Closed walks for free fermions on a graph of ten sites and 15 bonds

Each site has one fermion mode, and the number of particles is free. Enclose the lowest eigenvalue E₀ of
  (a) H = (−c₁†c₂ − c₁†c₃ − c₂†c₄ − c₃†c₄ − c₃†c₅ − c₃†c₆ − c₃†c₇ − c₃†c₈ − c₄†c₇ − c₄†c₈ − c₅†c₉ − c₆†c₁₀ − c₇†c₈ − c₇†c₉ − c₈†c₁₀ + h.c.) − c₁†c₁ + c₂†c₂ + c₃†c₃ + c₄†c₄ − c₅†c₅ − c₆†c₆ + c₇†c₇ + c₈†c₈ + c₉†c₉ + c₁₀†c₁₀
  (b) H = (−2c₁†c₂ − c₁†c₃ − c₂†c₄ − c₃†c₄ − c₃†c₅ − c₃†c₆ − c₃†c₇ − c₃†c₈ − c₄†c₇ − c₄†c₈ − 2c₅†c₉ − 2c₆†c₁₀ − c₇†c₈ − c₇†c₉ − c₈†c₁₀ + h.c.) + c₁†c₁ − c₂†c₂ + c₃†c₃ − c₄†c₄ + c₅†c₅ + c₆†c₆ − c₇†c₇ − c₈†c₈ − c₉†c₉ − c₁₀†c₁₀
  (c) H = (−c₁†c₂ − c₁†c₃ − c₂†c₄ − c₃†c₄ − c₃†c₅ − c₃†c₆ − c₃†c₇ − c₃†c₈ − c₄†c₇ − c₄†c₈ − c₅†c₉ − c₆†c₁₀ − c₇†c₈ − c₇†c₉ − c₈†c₁₀ + h.c.) + 2c₁†c₁ + c₂†c₂ + c₄†c₄ + 2c₅†c₅ + 2c₆†c₆ + c₇†c₇ + c₈†c₈ + c₉†c₉ + c₁₀†c₁₀

Bounds, including intermediate ones, are rounded outwards (lower ones down, upper ones up). Percentages come from the rounded numbers as printed.

(a) Let T be the one-particle matrix. Filling its negative levels gives E₀ = (tr T − S)/2, with S = tr |T|. S is bounded through the traces of powers of T, which are sums over closed walks. Here tr T = 4. Applied to each site's unit vector, T, T² and T³ give
  site 1 (and 5, 6, in another order): (−1, −1, −1, 0, 0, 0, 0, 0, 0, 0), (3, 0, 0, 2, 1, 1, 1, 1, 0, 0), (−3, −5, −9, 0, −1, −1, −2, −2, −2, −2)
  site 2 (and 9, 10): (−1, 1, 0, −1, 0, 0, 0, 0, 0, 0), (0, 3, 2, −2, 0, 0, 1, 1, 0, 0), (−5, 5, 2, −9, −2, −2, 0, 0, −1, −1)
  site 3: (−1, 0, 1, −1, −1, −1, −1, −1, 0, 0), (0, 2, 7, 0, 0, 0, 0, 0, 2, 2), (−9, 2, 7, −9, −9, −9, −9, −9, 2, 2)
  site 4 (and 7, 8): (0, −1, −1, 1, 0, 0, −1, −1, 0, 0), (2, −2, 0, 5, 1, 1, 0, 0, 1, 1), (0, −9, −9, 7, −2, −2, −6, −6, 0, 0)
Their squared norms add up to tr T² = 3·3 + 3·3 + 7 + 3·5 = 40, tr T⁴ = 3·17 + 3·19 + 61 + 3·37 = 280 and tr T⁶ = 3·133 + 3·145 + 547 + 3·291 = 2254. By Hölder's inequality, √((tr T²)³/tr T⁴) ≤ S ≤ √(n tr T²) for n sites. That is √(40³/280) ≤ S ≤ √(10·40), or 15.1185 ≤ S ≤ 20.

By the rows' sums of absolute values, every level has a size x between 0 and 7. Sum over the levels a polynomial that is nonnegative there, and whose only odd power is x:
  (x − 2)²(7 − x)(x + 11) = −x⁴ + 89x² − 324x + 308, so S ≤ (−280 + 89·40 + 308·10)/324 = 530/27 ≤ 19.6297
  (x² − 4x + 3)²(x² + 8x + 19) = x⁶ − 23x⁴ + 235x² − 384x + 171, so S ≤ (2254 − 23·280 + 235·40 + 171·10)/384 = 577/32 ≤ 18.0313
Finally, E₀ = (4 − S)/2.

Hence −7.0157 ≤ E₀ ≤ −5.5592, a gap of 19% of the upper bound's depth below the spectrum's mean (at 2). Numerically (uncertified) E₀ ≈ −6.9210, so the upper bound has 93% of the slack.

(b) Here tr T = −2. Applied to each site's unit vector, T, T² and T³ give
  site 1 (and 5, 6): (1, −2, −1, 0, 0, 0, 0, 0, 0, 0), (6, 0, −2, 3, 1, 1, 1, 1, 0, 0), (8, −15, −15, −3, 3, 3, −3, −3, −3, −3)
  site 2 (and 9, 10): (−2, −1, 0, −1, 0, 0, 0, 0, 0, 0), (0, 6, 3, 2, 0, 0, 1, 1, 0, 0), (−15, −8, −1, −13, −3, −3, −7, −7, −1, −1)
  site 3: (−1, 0, 1, −1, −1, −1, −1, −1, 0, 0), (−2, 3, 7, 2, −2, −2, 2, 2, 3, 3), (−15, −1, 7, −16, −15, −15, −16, −16, −1, −1)
  site 4 (and 7, 8): (0, −1, −1, −1, 0, 0, −1, −1, 0, 0), (3, 2, 2, 5, 1, 1, 4, 4, 1, 1), (−3, −13, −16, −17, −3, −3, −16, −16, −7, −7)
So tr T² = 3·6 + 3·6 + 7 + 3·5 = 58, tr T⁴ = 3·53 + 3·51 + 100 + 3·78 = 646 and tr T⁶ = 3·577 + 3·577 + 1495 + 3·1351 = 9010. By Hölder's inequality, √(58³/646) ≤ S ≤ √(10·58), or 17.3790 ≤ S ≤ 24.0832.

Now x ≤ 7:
  (2x − 5)²(7 − x)(x + 12) = −4x⁴ + 411x² − 1805x + 2100, so S ≤ (−4·646 + 411·58 + 2100·10)/1805 ≤ 23.4095
  (x² − 5x + 5)²(x² + 10x + 30) = x⁶ − 35x⁴ + 575x² − 1250x + 750, so S ≤ (9010 − 35·646 + 575·58 + 750·10)/1250 = 109/5 = 21.8
  x(x − 3)²(7 − x)(13x² + 169x + 600) = −13x⁶ + 934x⁴ − 19953x² + 37800x, so S ≥ (13·9010 − 934·646 + 19953·58)/37800 = 1864/105 ≥ 17.7523
Finally, E₀ = (−2 − S)/2.

Hence −11.9 ≤ E₀ ≤ −9.8761, a gap of 23% of the upper bound's depth below the spectrum's mean (at −1). Numerically E₀ ≈ −11.0378, so the upper bound has 57% of the slack.

(c) Here tr T = 12. Applied to each site's unit vector, T, T² and T³ give
  site 1 (and 5, 6): (2, −1, −1, 0, 0, 0, 0, 0, 0, 0), (6, −3, −2, 2, 1, 1, 1, 1, 0, 0), (17, −11, −12, 5, 4, 4, 0, 0, −2, −2)
  site 2 (and 9, 10): (−1, 1, 0, −1, 0, 0, 0, 0, 0, 0), (−3, 3, 2, −2, 0, 0, 1, 1, 0, 0), (−11, 8, 3, −9, −2, −2, 0, 0, −1, −1)
  site 3: (−1, 0, 0, −1, −1, −1, −1, −1, 0, 0), (−2, 2, 6, 1, −2, −2, 1, 1, 2, 2), (−12, 3, 3, −9, −12, −12, −9, −9, 3, 3)
  site 4 (and 7, 8): (0, −1, −1, 1, 0, 0, −1, −1, 0, 0), (2, −2, 1, 5, 1, 1, 0, 0, 1, 1), (5, −9, −9, 6, 0, 0, −7, −7, 0, 0)
So tr T² = 3·6 + 3·3 + 6 + 3·5 = 48, tr T⁴ = 3·57 + 3·28 + 63 + 3·38 = 432 and tr T⁶ = 3·619 + 3·285 + 711 + 3·321 = 4386. By Hölder's inequality, √(48³/432) ≤ S ≤ √(10·48), or 16 ≤ S ≤ 21.9090.

Now x ≤ 6:
  (x − 2)²(6 − x)(x + 10) = −x⁴ + 72x² − 256x + 240, so S ≤ (−432 + 72·48 + 240·10)/256 = 339/16 = 21.1875
  (x² − 4x + 3)²(x² + 8x + 19) = x⁶ − 23x⁴ + 235x² − 384x + 171, so S ≤ (4386 − 23·432 + 235·48 + 171·10)/384 = 155/8 = 19.375
  x(x − 3)²(6 − x)(2x² + 24x + 81) = −2x⁶ + 117x⁴ − 2349x² + 4374x, so S ≥ (2·4386 − 117·432 + 2349·48)/4374 ≥ 16.2277
Finally, E₀ = (12 − S)/2.

Hence −3.6875 ≤ E₀ ≤ −2.1138, a gap of 19% of the upper bound's depth below the spectrum's mean (at 6). Numerically E₀ ≈ −2.8243, so the lower bound has 55% of the slack.